Raising a 2-RDM bound without knowing the answer: the valence electrons of SiC²⁺ at 3.70 Å

SiC²⁺, with its nuclei 3.70 Å apart along z. We keep 6 electrons in 8 localized ROHF/cc-pVDZ orbitals of the triplet, and freeze the other 12. Filled in the mean field: 1 = s(C), 2 = s(Si). Half filled: 3 = pz(Si), 4 = p(C). Empty: 5 = p(Si), 6 = p′(Si), 7 = pz(C), 8 = p′(C).

H = Σ h_pq E_pq + ½ Σ (pq|rs)(E_pq E_rs − δ_qr E_ps), where E_pq = a_p†a_q + b_p†b_q, and a and b annihilate up and down electrons. Our bounds are for this finite model, defined by these rounded integrals, with h_pq = h_qp, (pq|rs) = (qp|rs) = (rs|pq) and all others zero. Repulsion integrals under 2 were replaced by their mean field. All energies are in millihartree.
h11 = −2889, h22 = −2208, h33 = −1942, h44 = −2566, h55 = −1818, h66 = −1818, h77 = −2477, h88 = −2517, h12 = −7, h13 = 4, h17 = 67, h23 = −83, h27 = −11, h37 = 180, h46 = 7, h58 = −6
(11|11) = 608, (11|22) = 148, (11|33) = 186, (11|44) = 610, (11|55) = 139, (11|66) = 139, (11|77) = 553, (11|88) = 586, (22|22) = 433, (22|33) = 369, (22|44) = 145, (22|55) = 382, (22|66) = 382, (22|77) = 172, (22|88) = 145, (33|33) = 352, (33|44) = 182, (33|55) = 321, (33|66) = 321, (33|77) = 206, (33|88) = 180, (44|44) = 660, (44|55) = 137, (44|66) = 137, (44|77) = 537, (44|88) = 569, (55|55) = 374, (55|66) = 332, (55|77) = 159, (55|88) = 137, (66|66) = 374, (66|77) = 159, (66|88) = 137, (77|77) = 545, (77|88) = 517, (88|88) = 610
(13|13) = 10, (14|14) = 127, (17|17) = 112, (18|18) = 121, (23|23) = 79, (25|25) = 81, (26|26) = 81, (27|27) = 9, (34|34) = 3, (35|35) = 20, (36|36) = 20, (37|37) = 49, (38|38) = 3, (47|47) = 30, (48|48) = 32, (56|56) = 21, (57|57) = 2, (67|67) = 2, (78|78) = 29
(11|13) = −15, (11|17) = −9, (11|23) = 30, (11|27) = −7, (11|37) = −112, (11|46) = −6, (22|13) = 10, (22|17) = −17, (22|23) = −2, (22|27) = 15, (22|37) = 68, (22|46) = 2, (33|13) = 9, (33|17) = −17, (33|23) = −5, (33|27) = 7, (33|37) = 49, (44|13) = −17, (44|17) = −4, (44|23) = 29, (44|27) = −7, (44|37) = −108, (44|46) = −7, (55|13) = 8, (55|17) = −14, (55|23) = −9, (55|27) = 10, (55|37) = 55, (66|13) = 8, (66|17) = −14, (66|23) = −9, (66|27) = 10, (66|37) = 55, (66|46) = 2, (77|13) = −13, (77|17) = −2, (77|23) = 29, (77|27) = −6, (77|37) = −103, (77|46) = −5, (88|13) = −16, (88|17) = −3, (88|23) = 29, (88|27) = −6, (88|37) = −103, (88|46) = −5, (88|58) = −2
(12|17) = −4, (12|23) = 2, (13|17) = −31, (13|23) = 2, (13|37) = 7, (14|16) = −2, (14|26) = 3, (14|34) = −6, (14|36) = 2, (17|23) = −6, (17|27) = −2, (17|37) = −6, (18|25) = 3, (18|35) = 2, (18|38) = −5, (23|27) = 23, (23|37) = −11, (25|35) = −6, (25|57) = 3, (26|36) = −6, (26|67) = 3, (27|37) = 4, (34|47) = −8, (35|57) = 6, (36|67) = 6, (37|46) = 2, (38|78) = −8

We want a good lower bound on the energy E of the lowest triplet, and will compare with a trial state only at the end. The variational 2-RDM (two-electron reduced density matrix) lower bound, or bootstrap, is a semidefinite program. Its unknowns are the one- and two-body moments (expectation values), and it minimizes ⟨H⟩ under conditions that the true state meets. The moments that it finds, the minimizer, need not be those of any state. They can be taken real, and averaged over spin rotations and the changes of orbitals' signs that leave H unchanged. For an open shell, averaging over rotations makes the program smaller but the bound weaker. We start with the sum rules ⟨N⟩ = 6, ⟨E_pq N⟩ = 6⟨E_pq⟩ and ⟨S²⟩ = 2, and with ⟨O†O⟩ ≥ 0 for every O that removes two electrons (the P condition), adds two (Q) or moves one (G). At each step we try further conditions, going on to larger ones, up to a limit, if none gains much. We shortlist them by their results, and from that list keep the cheapest that gains at least two thirds as much as the best.

For orbital 1, say, α1 = a1†a1, β1 = b1†b1, α1′ = 1 − α1, n1 = E11, m1 = 2 − n1, q1 = n1 − 1, S1 is its spin, and z1, s1 and d1 project on zero, single and double occupation. Numbers are computed in floating point unless they are called proved. Proved bounds are rounded outwards. Unproved energies and gains can be off by 1 in their last digit, as we round them so that they add up. Working uses the printed numbers, an expectation value given without working uses the unrounded moments, and a 0 may be a small number rounded.

Step 1. P, Q and G give −10593.910. We show a few of the moments, rounded, in units of 10⁻⁴.
moment | meaning | minimizer
q4 | excess electrons in p(C) | −6321
n7 | electrons in pz(C) | 5965
n8 | electrons in p′(C) | 4386
q4n7 | excess electrons in p(C) times electrons in pz(C) | −4233
q3n7 | excess electrons in pz(Si) times electrons in pz(C) | −4004
q4n8 | excess electrons in p(C) times electrons in p′(C) | −3640
S3·S7 | spin correlation of pz(Si) and pz(C) | −1273
S3·S4 | spin correlation of pz(Si) and p(C) | 660
S7·S8 | spin correlation of pz(C) and p′(C) | 538
E41² | a pair from s(C) to p(C) | −3076
E62² | a pair from s(Si) to p′(Si) | −2815
E52² | a pair from s(Si) to p(Si) | −2814

Erdahl's T1 condition is ⟨O†O + OO†⟩ ≥ 0 for any sum O of products of three annihilators. The three-body terms cancel. T2 is like T1, but for products of a creator followed by two annihilators. The negative eigenvalues of the whole T1 matrix, over spin orbitals, add up to −4881 in those units, with most weight on products of the orbitals 148 (18%), 236 (10%), 235 (9%) and 147 (8%). Those of T2 add up to −14115, led by 1†17 (9%), 1†13 (6%), 2†23 (5%) and 1†18 (5%).

To find the numbered tests, we scan thousands of simple inequalities at the minimizer, and pick a few that it breaks, favouring short ones with a large estimated gain.

(1) W = S2·S7 − 3 S2·S3 vanishes unless s(Si) has an unpaired electron. If only orbital 7 has one too, W ≥ −¾, and if only 3 has, W ≥ −¾. If both have, W is −½ in the quartet and ½ ± ½√13 in the doublets. So, rounding down, W ≥ −(11/8) s2.
⟨(11/8) s2 + S2·S7 − 3 S2·S3⟩ = (11/8)(50) + (−117) − 3(181) ≈ −591, which is impossible.

(2) The spin of pz(C) can couple to s(C) only while that holds one electron, and S1·S7 is −¾ in a singlet and ¼ in a triplet. So S1·S7 ≤ ¼ s1.
⟨¼ s1 − S1·S7⟩ = ¼(95) − 315 ≈ −291, which is impossible.

(3) While s(C) holds one electron, the other orbitals have spin ½ or 3/2, to make 1 in all. Then S1·S = ½(S² + S1² − (S − S1)²) is 1 or −½. So S1·S ≤ s1.
⟨S1·S⟩ = ⟨¾ s1 + S1·S2 + S1·S3 + S1·S4 + S1·S5 + S1·S6 + S1·S7 + S1·S8⟩ = ¾(95) + (−8) + (−26) + 215 + 19 + 16 + 315 + 265 ≈ 867
⟨s1 − S1·S⟩ = 95 − 867 = −772, which is impossible.

T2′ extends T2 by letting each of its two squares add its own single annihilators, on any of the same orbitals, to O. Braces limit O to some orbitals. Doublet or quartet limits O to that spin. We can ask that a few orbitals have a positive reduced density matrix, with only the electron numbers and spins that the other orbitals can complete. Its higher moments are new unknowns, shared with any other condition on those orbitals.
A condition's cost is its number of Lagrange multipliers: one for an equation or inequality, and r(r + 1)/2 for each spin block with r rows, which makes 6304 for P, Q and G. Its least eigenvalue is that of its matrix at the current minimizer, in the moments' units, with a row for each distinct product of operators. Its gain is the rise in the bound when we add it and solve again. A density matrix has a row for each allowed state. Higher moments are chosen to make the least eigenvalue as large as possible, even where kept conditions share them.
To search for good orbitals for a type of condition, we estimate the gains of many choices, solve with up to three of the most promising, and list the best. Other candidates may just take the orbitals of a numbered test. In all we solve with 11 conditions, and list 9.
condition | cost | least eigenvalue | gain
(1) alone | 1 | – | 1.131
(3) alone | 1 | – | 3.068
(2) alone | 1 | – | 1.825
T2′ on {1,7} | 81 | −428 | 1.672
density matrix of {2,3,7} | 104 | −29 | 3.659
density matrix of {1,3,7} | 104 | −46 | 4.930
T1 on {2,3,6,7} | 220 | −257 | 1.861
quartet T2 on {1,2,3,7} | 300 | −141 | 0.551
density matrices of {1,2,7}, {1,3,7} and {2,3,7} | 312 | −46 | 8.537
We keep the density matrices of {1,2,7}, {1,3,7} and {2,3,7}, and the bound rises to −10585.373.

Step 2. The unit is now 10⁻³. From here on we mostly pick moments that have changed a lot, or that a test below depends on.
moment | meaning | last minimizer | minimizer
m1 | holes in s(C) | 182 | 153
q3 | excess electrons in pz(Si) | −324 | −495
s3 | pz(Si) singly occupied | 584 | 434
S4·S8 | spin correlation of p(C) and p′(C) | 19 | 34
E32² | a pair from s(Si) to pz(Si) | −145 | −177

The negative eigenvalues of T1 add up to −500, led by 148 (18%), 236 (10%), 147 (7%) and 138 (7%). Those of T2 add up to −1288, led by 1†13 (6%), 1†18 (6%), 2†23 (5%) and 2†27 (5%).

(4) This tests the spins and occupations of s(C), p(C) and p′(C) with the T1 operators u = a1a4b8 and v = a1b4a8, writing (u,v) for ⟨u†v + vu†⟩.
(u,u) = ⟨α1α4β8 + α1′α4′β8′⟩ = ⟨¼ m1 + ¼ n8 − ¼ m1q4 − ¼ m1n8 + ¼ q4n8 + ⅓ S1·S4 − ⅓ S1·S8 − ⅓ S4·S8⟩ = ¼(153) + ¼(461) − ¼(58) − ¼(196) + ¼(−325) + ⅓(23) − ⅓(27) − ⅓(34) ≈ −3.9, which is already impossible
(v,v) = ⟨α1β4α8 + α1′β4′α8′⟩ = ⟨¼ m1 + ¼ n8 − ¼ m1q4 − ¼ m1n8 + ¼ q4n8 − ⅓ S1·S4 + ⅓ S1·S8 − ⅓ S4·S8⟩ = ¼(153) + ¼(461) − ¼(58) − ¼(196) + ¼(−325) − ⅓(23) + ⅓(27) − ⅓(34) = −1.25, which is already impossible
(u,v) = ⟨−a4†b8†b4a8⟩ = ⟨⅔ S4·S8⟩ = ⅔(34) ≈ 22.7
For O = u − v, (O,O) = −3.9 + (−1.25) − 2(22.7) ≈ −51, which is impossible.

(5) An odd number of electrons in p′(C) leaves a net spin. With Y = n8 − 1 and T = 2 S1 − S8, Y + 2Tz is odd, so its square is at least 1, and averaging over rotations gives 3Y² + 4T² ≥ 3.
⟨Y²⟩ = ⟨1 − n8 + 2 d8⟩ = 1000 − 461 + 2(17) = 573
⟨T²⟩ = ⟨3 s1 + ¾ s8 − 4 S1·S8⟩ = 3(8) + ¾(428) − 4(27) = 237
⟨3Y² + 4T² − 3⟩ = 3(573) + 4(237) − 3000 = −333, which is impossible.

(6) X = m2 − q3 − n5 − n6, or 3 less the electrons in s(Si), pz(Si), p(Si) and p′(Si), takes integer values, so X² ≥ X.
⟨X⟩ = ⟨m2 − q3 − n5 − n6⟩ = 107 − (−495) − 164 − 205 = 233
⟨X²⟩ = ⟨1 + m2 + n5 + n6 + 2 z2 − s3 + 2 d5 + 2 d6 − 2 m2q3 − 2 m2n5 − 2 m2n6 + 2 q3n5 + 2 q3n6 + 2 n5n6⟩ = 1000 + 107 + 164 + 205 + 2(52) − 434 + 2(17) + 2(15) − 2(5) − 2(84) − 2(101) + 2(−145) + 2(−185) + 2(0) = 170
⟨½X(X − 1)⟩ = ½(170) − ½(233) = −31.5, which is impossible.

Three sets in braces give the orbitals for each of O's three factors.
We solve with 12 conditions, and list 10.
condition | cost | least eigenvalue | gain
(6) alone | 1 | – | 0.591
T2 on {1}†{1}{4,8} | 13 | −32 | 6.374
density matrix of {1,8} | 15 | −12 | 3.527
T1 on {1,4,8} | 37 | −26 | 2.801
(5) for every choice of orbitals | 56 | – | 3.504
density matrix of {1,3,7} | 104 | 0 | 0.000
quartet T2 on {2,3,7}†{1,3,7}{2,3,7} | 171 | −5.6 | 0.660
density matrices of {1,4,8} and {1,7,8} | 208 | −3.1 | 8.904
T1 on {1,4,7,8} | 220 | −26 | 3.408
T2′ on {1,4,8} | 606 | −37 | 6.415
The last addition has cut the gain of the density matrix of {1,3,7} from 4.930 to 0.000. We keep T2 on {1}†{1}{4,8}, and the bound rises to −10578.999.

Step 3.
moment | meaning | last minimizer | minimizer
n7 | electrons in pz(C) | 584 | 740
q4 | excess electrons in p(C) | −660 | −807
s4 | p(C) singly occupied | 291 | 142
q3n5 | excess electrons in pz(Si) times electrons in p(Si) | −145 | −211
E73 | an electron from pz(Si) to pz(C) | −229 | −303

The negative eigenvalues of T1 add up to −758, led by 148 (17%), 234 (7%), 244 (7%) and 246 (6%). Those of T2 add up to −2420, led by 1†24 (5%), 2†18 (5%), 1†13 (4%) and 2†12 (3%).

(7) X = m1 − q4 − n8, or 3 less the electrons in s(C), p(C) and p′(C), takes integer values, so X² ≥ X.
⟨X⟩ = ⟨m1 − q4 − n8⟩ = 109 − (−807) − 404 = 512
⟨X²⟩ = ⟨1 + m1 + n8 + 2 z1 − s4 + 2 d8 − 2 m1q4 − 2 m1n8 + 2 q4n8⟩ = 1000 + 109 + 404 + 2(51) − 142 + 2(14) − 2(44) − 2(130) + 2(−390) = 373
⟨½X(X − 1)⟩ = ½(373) − ½(512) = −69.5, which is impossible.

(8) An odd number of electrons in s(Si), pz(Si), p(Si) and p′(Si) leaves a net spin. With Y = m2 − q3 − n5 − n6 and T = S2 + S3 − S5 − S6, Y + 2Tz is odd, so 3Y² + 4T² ≥ 3.
⟨Y²⟩ = ⟨1 + m2 + n5 + n6 + 2 z2 − s3 + 2 d5 + 2 d6 − 2 m2q3 − 2 m2n5 − 2 m2n6 + 2 q3n5 + 2 q3n6 + 2 n5n6⟩ = 1000 + 112 + 244 + 211 + 2(53) − 348 + 2(15) + 2(16) − 2(−9) − 2(107) − 2(105) + 2(−211) + 2(−184) + 2(0) = 191
⟨T²⟩ = ⟨¾ s2 + ¾ s3 + ¾ s5 + ¾ s6 + 2 S2·S3 − 2 S2·S5 − 2 S2·S6 − 2 S3·S5 − 2 S3·S6 + 2 S5·S6⟩ = ¾(5) + ¾(348) + ¾(214) + ¾(180) + 2(−2) − 2(10) − 2(8) − 2(8) − 2(6) + 2(0) ≈ 492
⟨3Y² + 4T² − 3⟩ = 3(191) + 4(492) − 3000 = −459, which is impossible.

We solve with 24 conditions, and list 12. From a long list like this one we also drop some at random, but never the best of all.
condition | cost | least eigenvalue | gain
(7) alone | 1 | – | 0.746
(8) alone | 1 | – | 1.885
density matrix of {1,4,8} | 104 | −1.7 | 2.194
density matrices of {1,4,8} and {1,7,8} | 208 | −1.7 | 2.530
T2 on {2}†{2,3}{1,2,3,5,6,7,8} | 366 | −15 | 1.448
T2′ on {2,5,6} | 606 | −12 | 0.747
density matrix of {2,3,5,6} | 879 | −0.34 | 4.850
quartet T2 on {1,2}†{1,3,4,6,7,8}{2,3,4,6,7,8} | 903 | −12 | 0.286
T1 on {4,5}{1,2,6,7}{3,6,7,8} | 1947 | −18 | 1.229
quartet T2 on {1,2,3}†{1,3,4,6,7,8}{2,3,4,6,7,8} | 2016 | −13 | 0.564
T1 on {1,2,3,4,7,8} | 2695 | −26 | 1.399
T2 on {2,3,7}†{1,2,5}{2,3,4,6} | 2976 | −24 | 2.006
We keep the density matrix of {2,3,5,6}, and the bound rises to −10574.149.

Step 4. The unit is now 10⁻⁴.
moment | meaning | last minimizer | minimizer
n7 | electrons in pz(C) | 7400 | 5800
s3 | pz(Si) singly occupied | 3485 | 5627
z1 | s(C) empty | 505 | 545
S1·S8 | spin correlation of s(C) and p′(C) | 30 | 45
E71² | a pair from s(C) to pz(C) | −593 | −1185

The negative eigenvalues of T2 add up to −24419, led by 2†12 (4%), 1†24 (4%), 1†12 (4%) and 1†13 (3%).

(9) The spin of p′(C) can couple to s(C) only while that holds one electron. So S1·S8 ≤ ¼ s1.
⟨¼ s1 − S1·S8⟩ = ¼(119) − 45 = −15.25, which is impossible.

We solve with 7 conditions, and list 5.
condition | cost | least eigenvalue | gain
(9) alone | 1 | – | 0.259
density matrices of {1,4,8} and {1,7,8} | 208 | −6.6 | 2.582
T2 on {2,3,5,7}†{2}{1,2,3,4,6,7,8} | 1678 | −244 | 1.141
density matrices of {1,2,3,7} and {1,2,4,6} | 1758 | −12 | 3.967
T2′ on {1,2,3,7}†{1,2,3}{1,2,4,6,7} | 7962 | −353 | 2.304
We keep the density matrices of {1,2,3,7} and {1,2,4,6}, and the bound rises to −10570.182.

Step 5.
moment | meaning | last minimizer | minimizer
s4 | p(C) singly occupied | 2266 | 1323
S2·S4 | spin correlation of s(Si) and p(C) | 136 | 5
S3·S7 | spin correlation of pz(Si) and pz(C) | −848 | −273
E41² | a pair from s(C) to p(C) | −2843 | −3048
E71² | a pair from s(C) to pz(C) | −1185 | −1342

The negative eigenvalues of T2 add up to −9474, led by 2†28 (4%), 1†18 (4%), 1†15 (4%) and 2†25 (4%).

(10) Let T = S2 + S4, the spin of s(Si) and p(C), and R = S − T. They must couple to spin 1, so T·S = ½(S² + T² − R²) is 0 if T² = 0, and otherwise has these ranges: T² = ¾, −½ to 1; T² = 2, −1 to 2. So 4 T² − 3 T·S ≥ 0.
⟨T²⟩ = ⟨¾ s2 + ¾ s4 + 2 S2·S4⟩ = ¾(30) + ¾(1323) + 2(5) ≈ 1025
⟨T·R⟩ = ⟨S1·S2 + S2·S3 + S2·S5 + S2·S6 + S2·S7 + S2·S8 + S1·S4 + S3·S4 + S4·S5 + S4·S6 + S4·S7 + S4·S8⟩ = −1 + (−12) + (−3) + (−1) + (−3) + 99 + 15 + 308 + 143 + 7 + 178 + 112 = 842
With T·S = T² + T·R, ⟨4 T² − 3 T·S⟩ = ⟨T² − 3 T·R⟩ = 1025 − 3(842) = −1501, which is impossible.

We solve with 7 conditions, and list 6.
condition | cost | least eigenvalue | gain
(10) alone | 1 | – | 0.381
(10) for every choice of orbitals | 28 | – | 1.753
density matrices of {1,4,8} and {1,7,8} | 208 | −5.8 | 1.585
quartet T2 on {1,2,4,5,8}†{1,3,4,5,6,7,8}{2,3,4,5,6,7,8} | 9870 | −27 | 0.197
T2 on {1,2,3,7,8}†{1,2,8}{1,3,5,7,8} | 10345 | −189 | 0.913
T2′ on {2,3,5,6,7} | 10455 | −75 | 4.513
We keep T2′ on {2,3,5,6,7}, and the bound rises to −10565.669.

Step 6.
moment | meaning | last minimizer | minimizer
s4 | p(C) singly occupied | 1323 | 1739
z2 | s(Si) empty | 500 | 538
S2·S8 | spin correlation of s(Si) and p′(C) | 99 | 203
S5·S7 | spin correlation of p(Si) and pz(C) | 201 | 52
E71² | a pair from s(C) to pz(C) | −1342 | −1477

The negative eigenvalues of T1 add up to −2233, led by 148 (13%), 258 (12%), 268 (10%) and 134 (6%). Those of T2 add up to −9225, led by 2†28 (7%), 1†15 (5%), 1†18 (5%) and 2†25 (4%).

(11) W = S2·S3 − 3 S2·S8 vanishes unless s(Si) has an unpaired electron. If only orbital 3 has one too, W ≥ −¾, and if only 8 has, W ≥ −¾. If both have, W is −½ in the quartet and ½ ± ½√13 in the doublets. So, rounding down, W ≥ −(11/8) s2.
⟨(11/8) s2 + S2·S3 − 3 S2·S8⟩ = (11/8)(48) + (−10) − 3(203) = −553, which is impossible.

We solve with 11 conditions, and list 10.
condition | cost | least eigenvalue | gain
(10) for every choice of orbitals | 28 | – | 1.244
density matrix of {2,3,8} | 104 | −25 | 0.070
(11) for every choice of orbitals | 336 | – | 0.081
density matrices of {1,2,8}, {2,3,8}, {2,5,8} and {2,6,8} | 416 | −25 | 0.750
T1 on {1,3,4,6,7,8} | 2695 | −93 | 0.527
T2′ on {1,2,3,4,5,6,7}†{1,2}{1,3,4,8} | 8606 | −287 | 1.101
all of T1 | 15792 | −184 | 0.689
quartet T2 | 25200 | −46 | 0.354
T2′ on {1,2,3,5,7,8}†{1,2,3,7,8}{1,2,3,5,7,8} | 28848 | −396 | 1.205
T2′ on {1,2,3,5,7,8} | 30201 | −396 | 1.207
We keep (10) for every choice of orbitals, and the bound rises to −10564.425.

We stop here, as the conditions' gains have become small next to their total so far.

How much is still missing? The bound has risen by 29.485, while the sum of T2's negative eigenvalues, in units of 10⁻³, has gone from −1411 to −727. But that sum can't see what T2 itself misses, so a small one doesn't mean a small gap. To know, we need an upper bound.
A configuration lists the number of electrons in each orbital. The upper bound comes from a trial state, here the lowest triplet eigenvector, at −10542.354. Its main configurations, with their weights rounded down, are 22110000 92.2%, 02110002 2.0%, 02110020 1.7%, 20112000 1.3%, 20110200 1.3%, 22000110 0.53%. So the gap was 51.556 and is now 22.071, with 57% of it closed.

These six additions cost 13445. Leaving out each addition in turn would lose 0.000, 2.947, 5.351, 3.209, 4.004 and 1.244. So the density matrices of {1,2,7}, {1,3,7} and {2,3,7} could now be dropped. For comparison, P, Q and G would leave 43.113 with all of T1 at a cost of 15792, or 27.485 with all of T2′ at a cost of 164856.

For the member of the multiplet with Sz = S, which S₊ annihilates, instead of the average over rotations, P, Q and G alone would cost 18200 and leave an energy gap of 29.649.

For the conditions that we kept, the Lagrange multipliers write H as a constant plus terms with nonnegative expectation values (a sum-of-squares certificate, too long to print). Rounding them and the trial state, checking in exact arithmetic and rounding the result outwards proves −10564.425 ≤ E ≤ −10542.353.
Evaluating the certificate in the trial state shows where the remaining gap is, rounded so as to add up: 7.108 in P, 1.990 in Q, 6.273 in G, 0.075 in the density matrices of {1,2,7}, {1,3,7} and {2,3,7}, 0.153 in T2 on {1}†{1}{4,8}, 0.660 in the density matrix of {2,3,5,6}, 0.416 in the density matrices of {1,2,3,7} and {1,2,4,6}, 5.333 in T2′ on {2,3,5,6,7} and 0.063 in (10) for every choice of orbitals.